Energy bounds for the spin-1 XX–Ising chain with bonds from the substitution A → AAAB, B → AA

An infinite chain has spins Sₙ of length 1 (ħ = 1). A bond of type A adds SˣₙSˣₙ₊₁ + SʸₙSʸₙ₊₁ to H, and one of type B adds 0.25 SᶻₙSᶻₙ₊₁. The letters are those of the infinite word that A → AAAB, B → AA generates. Bound the ground-state energy per site, e.

Bounds are rounded outwards (lower ones down, upper ones up). Gaps come from the printed bounds.

The word begins AAABAAABAAABAAAAABAAABAA. The letter counts transform by [[3, 2], [1, 0]], with leading eigenvalue (3 + √17)/2, so A and B have frequencies (−1 + √17)/4 and (5 − √17)/4. Counting longer words in the substituted ones gives theirs likewise. Share each term equally among the windows of three spins that hold it. H is the sum of the windows' operators, so e is at least the mean of their lowest levels.

bonds | frequency | operator | lowest level
AA | (−3 + √17)/2 | 0.5 (Sˣ₁Sˣ₂ + Sʸ₁Sʸ₂) + 0.5 (Sˣ₂Sˣ₃ + Sʸ₂Sʸ₃) | −√6/2 ≈ −1.2247
AB | (5 − √17)/4 | 0.5 (Sˣ₁Sˣ₂ + Sʸ₁Sʸ₂) + 0.125 Sᶻ₂Sᶻ₃ | −√33/8 ≈ −0.7181
BA | (5 − √17)/4 | 0.125 Sᶻ₁Sᶻ₂ + 0.5 (Sˣ₂Sˣ₃ + Sʸ₂Sʸ₃) | −√33/8 ≈ −0.7181

So e ≥ −1.0026.

On four spins equal shares give −0.9761. Shares may depend on the word, if they still add up along the chain. These optimized and rounded ones do better:

bonds | frequency | operator | lowest level
AAA | (−11 + 3√17)/4 | 0.3 (Sˣ₁Sˣ₂ + Sʸ₁Sʸ₂) + 0.4 (Sˣ₂Sˣ₃ + Sʸ₂Sʸ₃) + 0.3 (Sˣ₃Sˣ₄ + Sʸ₃Sʸ₄) | −1.1816
AAB | (5 − √17)/4 | 0.3 (Sˣ₁Sˣ₂ + Sʸ₁Sʸ₂) + 0.7 (Sˣ₂Sˣ₃ + Sʸ₂Sʸ₃) + 0.15 Sᶻ₃Sᶻ₄ | −1.2508
ABA | (5 − √17)/4 | 0 | 0
BAA | (5 − √17)/4 | 0.1 Sᶻ₁Sᶻ₂ + 0.7 (Sˣ₂Sˣ₃ + Sʸ₂Sʸ₃) + 0.3 (Sˣ₃Sˣ₄ + Sʸ₃Sʸ₄) | −1.2434

So e ≥ −0.9513.

On five spins equal shares give −0.9626. These optimized and rounded ones do better:

bonds | frequency | operator | lowest level
AAAA | −4 + √17 | 0.2 (Sˣ₁Sˣ₂ + Sʸ₁Sʸ₂) + 0.3 (Sˣ₂Sˣ₃ + Sʸ₂Sʸ₃) + 0.3 (Sˣ₃Sˣ₄ + Sʸ₃Sʸ₄) + 0.2 (Sˣ₄Sˣ₅ + Sʸ₄Sʸ₅) | −1.1591
AAAB | (5 − √17)/4 | 0.2 (Sˣ₁Sˣ₂ + Sʸ₁Sʸ₂) + 0.5 (Sˣ₂Sˣ₃ + Sʸ₂Sʸ₃) + 0.8 (Sˣ₃Sˣ₄ + Sʸ₃Sʸ₄) + 0.15 Sᶻ₄Sᶻ₅ | −1.8048
AABA | (5 − √17)/4 | 0 | 0
ABAA | (5 − √17)/4 | 0 | 0
BAAA | (5 − √17)/4 | 0.1 Sᶻ₁Sᶻ₂ + 0.8 (Sˣ₂Sˣ₃ + Sʸ₂Sʸ₃) + 0.5 (Sˣ₃Sˣ₄ + Sʸ₃Sʸ₄) + 0.2 (Sˣ₄Sˣ₅ + Sʸ₄Sʸ₅) | −1.7974

So e ≥ −0.9324.

From above, cut the chain into blocks in symmetrized ground states, so that cut bonds average to zero. For example, open blocks have ground energies −1.414 for A, −0.250 for B, −3.575 for AAA, −2.470 for AAB and −2.834 for ABA. Optimized cuts give e ≤ −0.707 for blocks of up to 2 spins, −0.870 for 4, −0.9202 for 6, −0.9206 for 8 and −0.9208 for 10. With up to six, the main blocks are AAA (63% of the spins) and AAAAA (37%). After 5 substitutions A and B become blocks of 634 and 356 spins that tile the chain with the frequencies of A and B. On them, matrix-product states of bond dimension 16 have energies of at most −584.165 and −327.258, so the mean energy over the mean length gives e ≤ −0.9211.

In the optimized lower bounds below, each window may pass to the next any operator on their common spins, which can beat the shares printed above. A gap is the distance to −0.9211, as a fraction of |e| ≈ 0.9211.

spins | words | equal shares | gap | optimized | gap | time
3 | 3 | −1.0026 | 8.8% | −0.995 | 8.0% | 0.3 s
4 | 4 | −0.9761 | 6.0% | −0.943 | 2.4% | 0.8 s
5 | 5 | −0.9626 | 4.5% | −0.9273 | 0.67% | 6 s

Hence −0.9273 ≤ e ≤ −0.9211. The lower bound comes from the optimized windows of five spins in this table, by a separate certificate that is not printed.